Pairing of 22 active electrons in levels of a periodic 6×6 tight-binding lattice: quasi-spin bounds

Above one frozen level, the model keeps five levels at ε = 0, 1, 2, 3, 4 (in model units), with room for Ω = 4, 4, 4, 10, 4 time-reversed pairs. All 22 electrons are paired (seniority 0). With p_j pairs in level j, and S₊ = Σ S_j₊ creating a pair in any state,
H = 2 p₂ + 4 p₃ + 6 p₄ + 8 p₅ − G S₊S₋, G = 0.15.
Bound the lowest energy E in this sector.

Bounds are rounded outwards (lower ones down, upper ones up), and the terms that go into them to the safe side. Gaps come from the printed numbers, unless stated otherwise.

The levels are quasi-spins 2, 2, 2, 5, 2, with S_j₊S_j₋ = p_j(Ω_j − p_j + 1). The Fermi sea p = (4, 4, 3, 0, 0) gives E ≤ 20 − 0.15·(4·1 + 4·1 + 3·2) = 17.9. The total quasi-spin is ≤ 13, so its Casimir gives S₊S₋ ≤ 11·16 = 176 and E ≥ 20 − 0.15·176 = −6.4. The state φ that attains 176 fills each level to 11/26, and has energy (11/26)·116 − 26.4 ≤ 22.68.

Schur complement. The state φ draws 11 of 26 places without replacement, so its energy variance is (11·15/25)·[696/26 − (116/26)²] ≤ 45.302. Orthogonal to φ the quasi-spin is ≤ 12, so S₊S₋ ≤ 10·15 and H ≥ 20 − 0.15·150 = −2.5. With φ's energy rounded down, the lower root of (22.676 − E)(−2.5 − E) = 45.302 gives E ≥ −4.19.

Pair vibrations (RPA). Close the lowest two levels, with eight pairs and energy 8. Let b = S_j₋/√Ω_j above and S_j₊/√Ω_j below. Then b†b is at most the number of excitations and [b, b†] ≤ 1, so Bogoliubov's sum of squares for true bosons, if stable, still bounds H from below. Give the bosons the coupling 0.071, and bound the other 0.079 of G by the Casimir. The modes solve
4/z + 4/(z − 2) + 4/(4 − z) + 10/(6 − z) + 4/(8 − z) = 1/0.071.
At z = 3.22 the left side is at most 1.2423 + 3.2787 + 5.1283 + 3.5972 + 0.8369 < 1/0.071, so this chemical potential is stable, and the roots below that are ≤ 0.306 and 2.695. Their shifts from the closed levels give the zero-point energy, and the three extra pairs count at the chemical potential, so E ≥ 8 + 3·3.22 − (0.306 − 0) − (2.695 − 2) − 0.079·176 ≥ 2.75.

Two-level pieces. Write H as a sum of four pieces, each with one step of the spectrum and a share of G, so that E is at least the sum of their minima. With q pairs above level k, a piece is tridiagonal in q, for two quasi-spins that Perron–Frobenius makes maximal.
k | piece | quasi-spins | q | lowest ≥
1 | 2 q − 0.0165 S₊S₋ | 2, 11 | 7 to 11 | 12.015
2 | 2 q − 0.063 S₊S₋ | 4, 9 | 3 to 11 | 0.666
3 | 2 q − 0.069 S₊S₋ | 6, 7 | 0 to 11 | −3.992
4 | 2 q − 0.0015 S₊S₋ | 11, 2 | 0 to 4 | −0.199
Piece 1 has diagonal (12.086, 13.921, 15.822, 17.789, 19.822) and off-diagonal −0.0165·(√480, √756, √780, √528). Shifted by −12.015, its pivots are 0.0710, 0.0654, 0.662, 5.45, 7.8 > 0.
Piece 4 has diagonal (−0.198, 1.799, 3.802, 5.811, 7.826) and off-diagonal −0.0015·(√528, √780, √756, √480). Shifted by 0.199, its pivots are 0.00100, 0.810, 4.00, 6.01, 8.0 > 0.
Summing all four, E ≥ 8.49.

Barta. No off-diagonal element of H is positive, so E is at least the least local energy Hψ/ψ of any ψ > 0. With the amplitude Π x_j^p_j on each placement of the 11 pairs, Hψ/ψ = Σ 2ε_j p_j − G[11 + (Σ p_j/x_j)(Σ (Ω_j − p_j) x_j)]. For x = 1, 0.923, 0.638, 0.324, 0.248, the five lowest of the 554 fillings p and the highest are
(4, 0, 0, 7, 0): 42 − 0.15·(11 + 25.605·8.208) ≥ 8.82
(4, 4, 3, 0, 0): 20 − 0.15·(11 + 13.036·4.87) ≥ 8.82
(0, 0, 0, 10, 1): 68 − 0.15·(11 + 34.897·10.988) ≥ 8.83
(0, 0, 0, 9, 2): 70 − 0.15·(11 + 35.843·11.064) ≥ 8.86
(0, 0, 0, 7, 4): 74 − 0.15·(11 + 37.734·11.216) ≥ 8.86
(0, 3, 4, 0, 4): 54 − 0.15·(11 + 25.649·8.163) ≥ 20.94
So E ≥ 8.82.

The projected BCS state (S₁₊ + 0.64 S₂₊ + 0.35 S₃₊ + 0.19 S₄₊ + 0.12 S₅₊)¹¹|0⟩/11! has a squared norm of about 0.0148, the t¹¹ coefficient of (1 + t)⁴ (1 + 0.4096 t)⁴ (1 + 0.1225 t)⁴ (1 + 0.0361 t)¹⁰ (1 + 0.0144 t)⁴. It has ⟨p⟩ ≈ 3.58, 3.08, 1.93, 2.05, 0.363 and, from unrounded values, Σ 2ε_j⟨p_j⟩ ≤ 29.0803 and ⟨S₊S₋⟩ ≥ 115.0819, so E ≤ 29.0803 − 0.15·115.0819 ≤ 11.819. Barta's least and greatest local energies Hψ/ψ for a converged ψ > 0 (554 components, 30 ms) give 11.789 ≤ E ≤ 11.790, with ⟨p⟩ ≈ 3.58, 3.09, 1.93, 2.03, 0.374. That upper bound is a gain of 6.11 on the sea, of which this projected state misses 0.47%.

The column G = 0.15 gives the gap from each lower bound above to 11.790, as a share of that gain. The other two use their own gains, and retuned, unrounded bounds.
method | G = 0.0375 | G = 0.15 | G = 0.6 | time
Casimir | 4425% | 298% | 37% | <1 ms
Schur | 4837% | 262% | 19% | <1 ms
bosons | 89% | 148% | 24% | 0.1 s
two-level pieces | 414% | 54% | 2.5% | 80 ms
Barta | 459% | 49% | 2.1% | 40 ms